Branching on symmetry in a 2-RDM bound: 8 electrons in 8 orbitals of methyl vinyl ketone with its C3–O bond stretched to 2.30 Å

Methyl vinyl ketone (C₄H₆O, SMILES C=CC(C)=O, with its heavy atoms numbered from the left), with its C3–O bond stretched from 1.21 to 2.30 Å. Its heavy atoms lie in the xy plane. Bond lengths in Å: C1–C2 1.33; C2–C3 1.48. We keep 8 electrons in 8 atom-centred combinations of RHF/6-31G orbitals, and freeze the other 30. They are 1 = sp(C2→C3), 2 = sp(C3→C2), 3 = p(O), 4 = pz(C1), 5 = pz(C2), 6 = sp(C3→O), 7 = p(O→C3), 8 = pz(C3).

H = Σ h_pq E_pq + ½ Σ (pq|rs)(E_pq E_rs − δ_qr E_ps), where E_pq = a_p†a_q + b_p†b_q, and a and b annihilate up and down electrons. Our bounds are for this finite model, defined by these rounded integrals, with h_pq = h_qp, (pq|rs) = (qp|rs) = (rs|pq) and all others zero. Repulsion integrals under 2 were replaced by their mean field. All energies are in millihartree.
h11 = −2856, h22 = −3047, h33 = −2560, h44 = −1892, h55 = −2507, h66 = −2983, h77 = −2632, h88 = −2762, h12 = −495, h13 = −3, h16 = −59, h17 = −8, h23 = 4, h26 = −169, h27 = 3, h36 = 5, h37 = 5, h45 = −120, h48 = 5, h58 = −86, h67 = −57
(11|11) = 814, (11|22) = 507, (11|33) = 169, (11|44) = 314, (11|55) = 617, (11|66) = 343, (11|77) = 176, (11|88) = 377, (22|22) = 815, (22|33) = 211, (22|44) = 229, (22|55) = 378, (22|66) = 565, (22|77) = 227, (22|88) = 618, (33|33) = 782, (33|44) = 149, (33|55) = 154, (33|66) = 275, (33|77) = 710, (33|88) = 221, (44|44) = 615, (44|55) = 331, (44|66) = 202, (44|77) = 150, (44|88) = 201, (55|55) = 624, (55|66) = 278, (55|77) = 160, (55|88) = 308, (66|66) = 680, (66|77) = 301, (66|88) = 559, (77|77) = 798, (77|88) = 236, (88|88) = 621
(12|12) = 14, (15|15) = 69, (16|16) = 9, (18|18) = 3, (25|25) = 3, (26|26) = 48, (28|28) = 66, (37|37) = 40, (45|45) = 6, (58|58) = 4, (67|67) = 6, (68|68) = 73
(11|12) = 18, (11|16) = −42, (11|17) = −4, (11|23) = 4, (11|26) = 28, (11|27) = 5, (11|36) = −2, (11|37) = −2, (11|45) = −20, (11|58) = −3, (22|12) = 18, (22|23) = 7, (22|26) = 33, (22|27) = 8, (22|45) = −6, (22|58) = −3, (22|67) = −8, (33|12) = −2, (33|13) = −4, (33|16) = 11, (33|26) = −3, (33|27) = −2, (33|58) = −2, (33|67) = −22, (44|12) = −2, (44|16) = −6, (44|26) = 17, (44|36) = −2, (44|37) = −2, (44|45) = −12, (44|58) = −2, (55|16) = −31, (55|17) = −3, (55|23) = 2, (55|26) = 22, (55|27) = 3, (55|36) = −2, (55|37) = −2, (55|45) = −13, (55|58) = −8, (66|12) = −10, (66|16) = 28, (66|26) = 8, (66|27) = −2, (66|45) = −2, (66|58) = −11, (66|67) = 2, (77|12) = −3, (77|13) = −4, (77|16) = 12, (77|26) = −4, (77|27) = −2, (77|58) = −2, (77|67) = −25, (88|16) = 13, (88|23) = 4, (88|26) = 15, (88|27) = 4, (88|45) = −3, (88|58) = −9, (88|67) = −4
(12|16) = −3, (12|26) = 7, (12|58) = 5, (14|15) = −6, (15|18) = 6, (15|25) = 4, (15|28) = 19, (15|56) = −6, (15|68) = 10, (16|26) = −6, (16|45) = 2, (18|25) = 2, (18|28) = 4, (18|68) = 6, (25|28) = 6, (25|68) = 4, (26|27) = −2, (26|36) = −2, (26|37) = −2, (26|58) = 2, (26|67) = −2, (28|56) = −2, (28|68) = 36, (36|37) = −2, (56|68) = −4

We want a narrow window on the energy E of the lowest singlet. Does symmetry help more than further positivity conditions? The variational 2-RDM (two-electron reduced density matrix) lower bound, or bootstrap, is a semidefinite program. Its unknowns are the one- and two-body moments (expectation values), and it minimizes ⟨H⟩ under conditions that the true state meets. The moments that it finds, the minimizer, need not be those of any state. They can be taken real, and averaged over spin rotations and the changes of orbitals' signs that leave H unchanged. We start with the sum rules ⟨N⟩ = 8, ⟨E_pq N⟩ = 8⟨E_pq⟩ and ⟨S²⟩ = 0, and with ⟨O†O⟩ ≥ 0 for every O that removes two electrons (the P condition), adds two (Q) or moves one (G). Our plan from the start is to branch on a symmetry. In the first step we compare that with some cheap conditions, and then we set a target for the gap. At each later step we try further conditions, going on to larger ones, up to a limit, if none gains much. We shortlist them by their results, and from that list keep the cheapest that meets the target, or else the cheapest that gains at least two thirds as much as the best.

For orbital 1, say, α1 = a1†a1, β1 = b1†b1, α1′ = 1 − α1, n1 = E11, q1 = n1 − 1, S1 is its spin, and s1 projects on single occupation. A configuration lists the number of electrons in each orbital. The upper bound comes from a trial state, here the lowest singlet eigenvector, at −13660.086. Its main configurations, with their weights rounded down, are 11111111 30.0%, 20111111 11.3%, 02111111 10.4%, 11102111 5.9%, 11120111 5.2%, 11111021 3.8%. Numbers are computed in floating point unless they are called proved. Proved bounds are rounded outwards. Unproved energies and gains can be off by 1 in their last digit, as we round them so that they add up. Working uses the printed numbers, an expectation value given without working uses the unrounded moments, and a 0 may be a small number rounded.

Step 1. P, Q and G give −13697.311, which leaves a gap of 37.225. We show a few of the moments, rounded, in units of 10⁻³. We mostly pick ones that differ a lot from the trial state's, or that a test below depends on.
moment | meaning | trial state | minimizer
q3 | excess electrons in p(O) | 0 | 174
q6 | excess electrons in sp(C3→O) | −50 | 104
q8 | excess electrons in pz(C3) | 2 | −199
s3 | p(O) singly occupied | 999 | 807
q3q7 | excess electrons in p(O) times excess electrons in p(O→C3) | 0 | −121
E85 | an electron from pz(C2) to pz(C3) | 451 | 493
E86² | a pair from sp(C3→O) to pz(C3) | −4 | −38
Against the trial state, the minimizer changes the terms of H that move no electrons by −44.02. Among the others, it saves most on moving an electron from pz(C2) to pz(C3) (−9.48).

To find the numbered tests, we scan thousands of simple inequalities at the minimizer, and pick a few that it breaks, favouring short ones with a large estimated gain.

(1) X = q3 + q6 + q7, the electrons in p(O), sp(C3→O) and p(O→C3) less 3, takes integer values, so X² ≥ X.
⟨X⟩ = ⟨q3 + q6 + q7⟩ = 174 + 104 + 53 = 331
⟨X²⟩ = ⟨3 − s3 − s6 − s7 + 2 q3q6 + 2 q3q7 + 2 q6q7⟩ = 3000 − 807 − 810 − 773 + 2(44) + 2(−121) + 2(−128) = 200
⟨½X(X − 1)⟩ = ½(200) − ½(331) = −65.5, which is impossible. The trial state gives 1.7.

Erdahl's T2 condition is ⟨O†O + OO†⟩ ≥ 0 for any sum O of products of a creator followed by two annihilators. The three-body terms cancel. T2′ extends T2 by letting each of its two squares add its own single annihilators, on any of the same orbitals, to O. Braces limit O to some orbitals. Three sets in braces give the orbitals for each of O's three factors. We can ask that a few orbitals have a positive reduced density matrix, with only the electron numbers and spins that the other orbitals can complete. Its higher moments are new unknowns, shared with any other condition on those orbitals.
A condition's cost is its number of Lagrange multipliers: one for an equation or inequality, and r(r + 1)/2 for each spin block with r rows, which makes 6304 for P, Q and G. Its least eigenvalue is that of its matrix at the current minimizer, in the moments' units, with a row for each distinct product of operators. Its gain is the rise in the bound when we add it and solve again. A density matrix has a row for each allowed state. Higher moments are chosen to make the least eigenvalue as large as possible, even where kept conditions share them.
To search for good orbitals for a type of condition, we estimate the gains of many choices, solve with up to three of the most promising, and list the best. Other candidates may just take the orbitals of a numbered test. In all we solve with 9 conditions, and list 6.
condition | cost | least eigenvalue | gain
(1) alone | 1 | – | 7.371
(1) for every choice of orbitals | 56 | – | 7.371
density matrices of {1,2,6}, {3,6,7}, {4,5,8} and {6,7,8} | 420 | −5.0 | 19.711
T2′ on {3,6,7} | 606 | −53 | 4.181
density matrix of {3,6,7,8} | 945 | −1.3 | 19.186
T2 on {2,3,4,5,6,7,8}†{3,6}{3,7} | 1456 | −47 | 3.368

Now consider symmetry. Every term of H changes the number of electrons in {4,5,8} by an even amount, so an eigenstate can be taken to have a definite parity there, which is that of the number of singly occupied orbitals.
{4,5,8} is odd in the trial state, which requires four inequalities. The minimizer does worst on 1 − s4 + s5 − s8 ≥ 0, with ⟨1 − s4 + s5 − s8⟩ = 1000 − 742 + 660 − 725 = 193, which passes this test.

We can add the density matrix of such a set with both parities, or branch: solve once with only its even states and once with only its odd ones, and take the lower of the two bounds.
orbitals | both parities | even | odd | gain
{4,5,8} | −13688.885 | −13655.899 | −13681.577 | 15.734
As planned, we branch on {4,5,8}, which gains less than the best of the conditions above, even though we put a low cap on their cost. The density matrix with both parities already gives 8.426 of that gain. Adding all of T1 instead, as defined below, would gain 22.672 at a cost of 15792. The even branch is already above the trial state, so only the odd one needs more work, and its gap is 21.491. We set a target of 7. From now on, a density matrix keeps only the states that can occur in that branch.

Step 2.
moment | meaning | trial state | minimizer
s7 | p(O→C3) singly occupied | 857 | 845
S3·S4 | spin correlation of p(O) and pz(C1) | −240 | −302
S3·S6 | spin correlation of p(O) and sp(C3→O) | −295 | −204
S6·S7 | spin correlation of sp(C3→O) and p(O→C3) | −505 | −579
E85 | an electron from pz(C2) to pz(C3) | 451 | 472

T1 is like T2, but for products of three annihilators. The negative eigenvalues of the whole T1 matrix, over spin orbitals, add up to −859 in those units, with most weight on products of the orbitals 367 (9%), 678 (9%), 467 (4%) and 345 (4%). Those of T2 add up to −4067, led by 7†67 (3%), 6†67 (2%), 7†37 (2%) and 8†67 (2%).

(2) This tests the amplitude for moving an electron from sp(C3→C2) to sp(C3→O) with the T2 operators u = a3†a6a7, v = b3†a6b7 and w = a3†a2a7, writing (u,v) for ⟨u†v + vu†⟩.
(u,u) = ⟨α3′α6α7 + α3α6′α7′⟩ = ⟨α3 − α3α6 − α3α7 + α6α7⟩ = 505 − 172 − 340 + 36 = 29
(v,v) = ⟨β3′α6β7 + β3α6′β7′⟩ = ⟨β3 − β3α6 − β3β7 + α6β7⟩ = 505 − 308 − 340 + 422 = 279
(w,w) = ⟨α2α3′α7 + α2′α3α7′⟩ = ⟨α3 − α2α3 + α2α7 − α3α7⟩ = 505 − 229 + 258 − 340 = 194
(u,v) = ⟨a3†b7†b3a7⟩ = −121
(u,w) = ⟨−a6†a2α3 + a6†a2α7⟩ = −40 + 82 = 42
(v,w) = 0
For O = 4u + 2v − w, (O,O) = 16(29) + 4(279) + 194 + 16(−121) − 8(42) − 4(0) = −498, which is impossible. The trial state gives 134. Mixing in 498/632 ≈ 79% of the trial state would repair it, so alone it can close at most that much of the gap.

(3) W = 3 S6·S7 − 5 S3·S7 vanishes unless p(O→C3) has an unpaired electron. If only orbital 6 has one too, W ≥ −9/4, and if only 3 has, W ≥ −5/4. If both have, W is −½ in the quartet and −3 or 4 in the doublets. So W ≥ −3 s7.
⟨3 s7 + 3 S6·S7 − 5 S3·S7⟩ = 3(845) + 3(−579) − 5(181) = −107, which is impossible. The trial state gives 89.

Doublet or quartet limits O to that spin. A triangle inequality says that the probabilities of an occupation pattern on three spin orbitals and of its opposite have a nonnegative sum.
We solve with 13 conditions, and list 10.
condition | cost | least eigenvalue | gain
(2) alone | 1 | – | 1.518
T2 on {3}†{7}{2,6} | 13 | −32 | 1.875
density matrix of {3,6,7} | 105 | −3.1 | 4.186
density matrices of {3,4,5}, {3,6,7} and {6,7,8} | 315 | −3.1 | 4.634
quartet T1 on {1,2,4,5,6,7,8} | 630 | −6.9 | 1.375
density matrix of {3,6,7,8} | 943 | −0.79 | 5.615
all triangle inequalities | 1120 | −7.1 | 0.140
T2 on {2,3,6,7}†{3,7}{2,3,6} | 1200 | −53 | 3.191
quartet T2 on {1,2,4,6,7}†{3,6,7,8}{4,6,7,8} | 1275 | −17 | 1.005
doublet T1 on {2,6,7}{3,6,7}{1,3,4,5} | 1431 | −35 | 3.888
We keep the density matrix of {3,6,7}, and the gap falls to 17.305.

Step 3.
moment | meaning | trial state | minimizer
S3·S4 | spin correlation of p(O) and pz(C1) | −240 | −291
S3·S6 | spin correlation of p(O) and sp(C3→O) | −295 | −245
S4·S7 | spin correlation of pz(C1) and p(O→C3) | −104 | −69
E76 | an electron from sp(C3→O) to p(O→C3) | 592 | 609
E85 | an electron from pz(C2) to pz(C3) | 451 | 474

The negative eigenvalues of T1 add up to −648, led by 678 (6%), 367 (5%), 128 (4%) and 126 (3%). Those of T2 add up to −2902, led by 8†67 (2%), 7†67 (2%), 6†68 (2%) and 6†67 (1%).

We solve with 16 conditions, and list 10.
condition | cost | least eigenvalue | gain
quartet T1 on {1,2,3,6,7,8} | 210 | −5.5 | 0.518
quartet T2 on {1,2,6,7}†{1,2}{2,3,6,7} | 406 | −7.3 | 0.745
density matrices of {1,2,6}, {1,2,7}, {1,2,8} and {6,7,8} | 420 | −0.75 | 1.538
T2 on {1,2,6,7}†{5,8}{4,5,8} | 606 | −12 | 1.377
density matrix of {3,6,7,8} | 943 | −0.20 | 1.429
doublet T1 on {1,2,5}{1,2,5,6}{2,4,6,8} | 1176 | −5.9 | 2.494
quartet T1 | 1596 | −8.2 | 1.868
density matrices of {1,2,6,7} and {1,2,6,8} | 1886 | −0.19 | 3.994
T1 on {1,2,4,5,6,8} | 2695 | −7.6 | 4.233
T2 on {1,2,6,7,8}†{4,6,7,8}{4,6,7,8} | 3705 | −21 | 0.830
We keep the density matrices of {1,2,6,7} and {1,2,6,8}, and the gap falls to 13.311.

Step 4.
moment | meaning | trial state | minimizer
S3·S4 | spin correlation of p(O) and pz(C1) | −240 | −293
S3·S6 | spin correlation of p(O) and sp(C3→O) | −295 | −243
S4·S7 | spin correlation of pz(C1) and p(O→C3) | −104 | −64
E76 | an electron from sp(C3→O) to p(O→C3) | 592 | 608
E85 | an electron from pz(C2) to pz(C3) | 451 | 472
Against the trial state, the minimizer changes the terms of H that move no electrons by −11.30. Among the others, it saves most on moving an electron from pz(C2) to pz(C3) (−5.09), then an electron from sp(C3→O) to p(O→C3) (−3.84), then an electron from sp(C3→C2) to p(O) (−1.56).

The negative eigenvalues of T1 add up to −634, led by 678 (6%), 367 (6%), 458 (4%) and 345 (4%). Those of T2 add up to −2727, led by 8†67 (2%), 6†68 (2%), 8†45 (2%) and 7†67 (2%).

We solve with 12 conditions, and list 9.
condition | cost | least eigenvalue | gain
density matrices of {3,4,5}, {4,6,8}, {4,7,8} and {6,7,8} | 420 | −0.89 | 1.208
density matrix of {3,6,7,8} | 943 | −0.16 | 1.803
all triangle inequalities | 1120 | −0.63 | 0.001
T1 on {1,2,4,5,6,8} | 2695 | −6.2 | 2.219
T2 on {1,2,4,5,6,8}†{4,8}{4,5,7,8} | 3093 | −7.7 | 0.920
doublet T1 on {4,6,7,8}{5,6,7,8}{1,2,4,5,6,8} | 3741 | −22 | 2.590
doublet T1 on {1,5,8}{1,4,5,6,7}{2,4,5,6,7,8} | 3916 | −12 | 2.745
T1 on {1,2,4,5,6,7,8} | 6958 | −23 | 4.552
T2 on {4,6,8}†{4,6,7,8}{1,3,4,5,6,7,8} | 8745 | −19 | 1.233
The last addition has raised the gain of the density matrix of {3,6,7,8} from 1.429 to 1.803. We keep T1 on {1,2,4,5,6,7,8}, and the gap falls to 8.759.

Step 5. The unit is now 10⁻⁴.
moment | meaning | trial state | minimizer
s3 | p(O) singly occupied | 9993 | 9854
S3·S4 | spin correlation of p(O) and pz(C1) | −2399 | −2632
S4·S7 | spin correlation of pz(C1) and p(O→C3) | −1042 | −803
E76 | an electron from sp(C3→O) to p(O→C3) | 5918 | 6012
E85 | an electron from pz(C2) to pz(C3) | 4513 | 4636

The negative eigenvalues of T1 add up to −2559, led by 367 (8%), 127 (5%), 678 (4%) and 336 (4%). Those of T2 add up to −12363, led by 3†12 (2%), 8†67 (2%), 3†67 (2%) and 7†37 (2%).

We solve with 11 conditions, and list 9.
condition | cost | least eigenvalue | gain
density matrices of {1,2,3}, {1,2,4}, {1,2,5} and {1,3,4} | 420 | −1.4 | 0.237
all triangle inequalities | 1120 | 16 | 0.000
quartet T1 | 1596 | −32 | 0.215
quartet T2 on {2,3,4,5,6,7,8}†{3,5,7,8}{4,5,7,8} | 2485 | −47 | 0.200
T2 on {3,4,5,8}†{3,4,6,7}{3,5,6,8} | 7706 | −65 | 0.164
all of T1 | 15792 | −135 | 1.671
T2′ on {2,3,5,6,8}†{2,6,7}{1,3,4,5,6,8} | 21991 | −142 | 1.254
quartet T2 | 25200 | −122 | 1.660
T2′ on {1,4,5,6,7,8} | 30201 | −88 | 1.992
We keep T2′ on {1,4,5,6,7,8}, and the gap falls to 6.767.

That meets the target. Without branching, the same additions and the density matrix of {4,5,8} with both parities would leave 7.528. For comparison, the odd branch would leave 9.091 with all of T1 at a cost of 15792, or 1.783 with all of T2′ at a cost of 164856.

For the conditions that we kept, the Lagrange multipliers write H as a constant plus terms with nonnegative expectation values (a sum-of-squares certificate, too long to print). Rounding them and the trial state, checking in exact arithmetic and rounding the result outwards proves that the even branch is at least −13655.899, and that −13666.854 ≤ E ≤ −13660.086.
Evaluating the certificate in the trial state shows where the remaining gap is, rounded so as to add up: 0.449 in P, 0.307 in Q, 2.629 in G, 0.063 in the density matrix of {4,5,8}, 0.285 in the density matrix of {3,6,7}, 0.738 in the density matrices of {1,2,6,7} and {1,2,6,8}, 1.016 in T1 on {1,2,4,5,6,7,8} and 1.280 in T2′ on {1,4,5,6,7,8}.